Lower bounds from smaller clusters, for t π⁺ d̄ μ⁻

Four point charges move in continuous three-dimensional space, with H = Σ pᵢ²/2mᵢ + Σᵢ<ⱼ qᵢqⱼ/rᵢⱼ and ħ = 1. Particles 1 to 4 are t, d̄, π⁺, μ⁻, with charges +1, −1, +1, −1 and masses 26.58, 17.75, 1.321, 1 in muon masses, so that energies are in muonic hartree. Only Coulomb forces act, and nothing decays. E is the bottom of the spectrum, at zero total momentum. Labels such as 12 name groups of particles. Bound E by splitting H.

Bounds are rounded outwards (lower ones down, upper ones up), with the hydrogen molecules' inverse masses and each ν in the sums over pairs rounded down. Gaps, and percentages of them, come from the printed numbers.

If H is split into pieces, E is at least the sum of their ground energies. An attraction −g/r with kinetic energy νk²/2, where the momentum k is conjugate to the separation, has the ground energy −g²/(2ν). An isolated pair has ν = 1/mᵢ + 1/mⱼ:
attracting pairs | g | ν | energy alone
12 | 1 | 1/26.58 + 1/17.75 | −5.321
14 | 1 | 1/26.58 + 1 | −0.4819
23 | 1 | 1/17.75 + 1/1.321 | −0.6147
34 | 1 | 1/1.321 + 1 | −0.2846

Drop the repulsions (13, 24) and divide each particle's kinetic energy equally among its attractions. Rounded down, the pairs get ν₁₂ = 0.04698; ν₁₄ = 0.5188; ν₂₃ = 0.4066; ν₃₄ = 0.8785, so E ≥ −½[1/0.04698 + 1/0.5188 + 1/0.4066 + 1/0.8785] ≥ −13.406. Better, particle 1 gives all to 12; 2 gives all to 12; 3 gives 0.77 to 23 and 0.23 to 34; 4 gives 0.59 to 14 and 0.41 to 34. Then ν₁₂ = 0.09396; ν₁₄ = 0.59; ν₂₃ = 0.5828; ν₃₄ = 0.5841, and E ≥ −½[1/0.09396 + 1/0.59 + 1/0.5828 + 1/0.5841] ≥ −7.883.

At zero total momentum p₁ can be eliminated, and any combination Σcₙpₙ with cⱼ − cᵢ = 1 (and c₁ = 0) is conjugate to the separation of i and j. A semidefinite program picks
k₁₂ = p₂ + 0.468p₃ + 0.373p₄, ν₁₂ = 0.0937
k₁₄ = 0.007p₂ + 0.155p₃ + p₄, ν₁₄ = 0.71
k₂₃ = −0.012p₂ + 0.988p₃ + 0.195p₄, ν₂₃ = 0.621
k₃₄ = −0.001p₂ − 0.419p₃ + 0.581p₄, ν₃₄ = 0.856
To three decimals, Σνk² is 0.094p₂² + 0.794p₃² + 1.036p₄² + 0.075p₂·p₃ + 0.076p₂·p₄ + 0.075p₃·p₄, and twice the kinetic energy is 0.094p₂² + 0.795p₃² + 1.038p₄² + 0.075p₂·p₃ + 0.075p₂·p₄ + 0.075p₃·p₄. Unrounded, the latter minus the former is positive semidefinite. So E ≥ −½[1/0.0937 + 1/0.71 + 1/0.621 + 1/0.856] ≥ −7.430.

A triple can also keep part of a repulsion. Each takes a positive part of the kinetic form, which fixes its three ν (rounded here, with their shares of the isolated values; the rest of each is spent in triples that lack that pair). Its energy is at least inf (hφ)/φ for its Hamiltonian h and any φ > 0 (Barta). Here log φ is a polynomial of 255 terms in compactified distances, and Bernstein expansions verify the infimum. With optimized shares:
124: potential −0.54/r₁₂ − 0.9/r₁₄ + 0.89/r₂₄, with ν₁₂ = 0.05074 (54%), ν₁₄ = 0.19023 (18%), ν₂₄ = 0.14442 (14%). Its pair 12 alone would have −2.873, and the triple is above −2.8807.
123: potential −0.46/r₁₂ − 0.91/r₂₃ + 0.9/r₁₃, with ν₁₂ = 0.04322 (46%), ν₂₃ = 0.22463 (28%), ν₁₃ = 0.16009 (20%). Its pair 12 alone would have −2.448, and the triple is above −2.4524.
234: potential −0.09/r₂₃ − 0.5/r₃₄ + 0.11/r₂₄, with ν₂₃ = 0.2883 (35%), ν₃₄ = 0.8785 (50%), ν₂₄ = 0.2363 (22%). Its pair 34 alone would have −0.1423, and the triple is above −0.1425.
134: potential −0.1/r₁₄ − 0.5/r₃₄ + 0.1/r₁₃, with ν₁₄ = 0.4510 (43%), ν₃₄ = 0.8785 (50%), ν₁₃ = 0.1560 (20%). Its pair 34 alone would have −0.1423, and the triple is above −0.1426.
So E ≥ −2.8807 − 2.4524 − 0.1425 − 0.1426 ≥ −5.619.

Alternatively, keep all six forces. At each distance R of its nuclei, a hydrogen molecule's electrons lie above the clamped curve W(R), which includes 1/R and is bounded below separately. Let −ε(s) be the resulting lower bound on the nuclear motion sk²/2 + W, so that ε(0) = 1.1746. Let 2 and 4 play the molecule's electrons, with an inverse mass of at least a = 0.05633, and keep only the relative motion of 1 and 3, whose inverse masses, rounded down, add up to ν = 0.79462. Scaling gives s = ν/a ≥ 14, and E ≥ −ε/a = −1.0118/0.05633 ≥ −17.963. Better, give a share θ of the whole potential to this molecule, with a = 0.05633, and the rest to a second, of opposite charges, in which 1 and 3 play the electrons, with inverse mass b = 0.03762. What is left lets the nuclei vibrate with s = (0.79462 − 2b)/a ≥ 12 and (1.05633 − 2a)/b ≥ 25. So E ≥ −1.0118θ²/a − 1.0118(1 − θ)²/b, whose maximum, near θ = 0.600, is at least −10.770. The value ε = 1.0118 isn't set by the well, but is all that is proved about W beyond R = 170.

From above, the separately calculated fragments 12 + 34 give E ≤ −5.605, which 200 correlated Gaussians don't improve. Relative to that energy:
pieces | E ≥ | gap | seconds
pairs, equal shares | −13.406 | 139% | –
pairs, tuned shares | −7.883 | 41% | –
pairs, mixed momenta | −7.430 | 33% | 0.07
triples | −5.619 | 0.25% | 76
one hydrogen molecule | −17.963 | 220% | –
two hydrogen molecules | −10.770 | 92% | –
Thus −5.619 ≤ E ≤ −5.605, from the row for triples. Triples close 99% of the gap that pairs leave.

The rest is uncertified. The triples' own trial energies add up to −5.606, so up to about 93% of their gap comes from bounding them, and the rest from the splitting. With the repulsions dropped, the best triples would give about −7.35. The last column is the loss, relative to |E|, of the best splitting without that triple and its copies.
triple | loss without it
124 | 6.5%
123 | 8.6%
234 | under 0.5%
134 | under 0.5%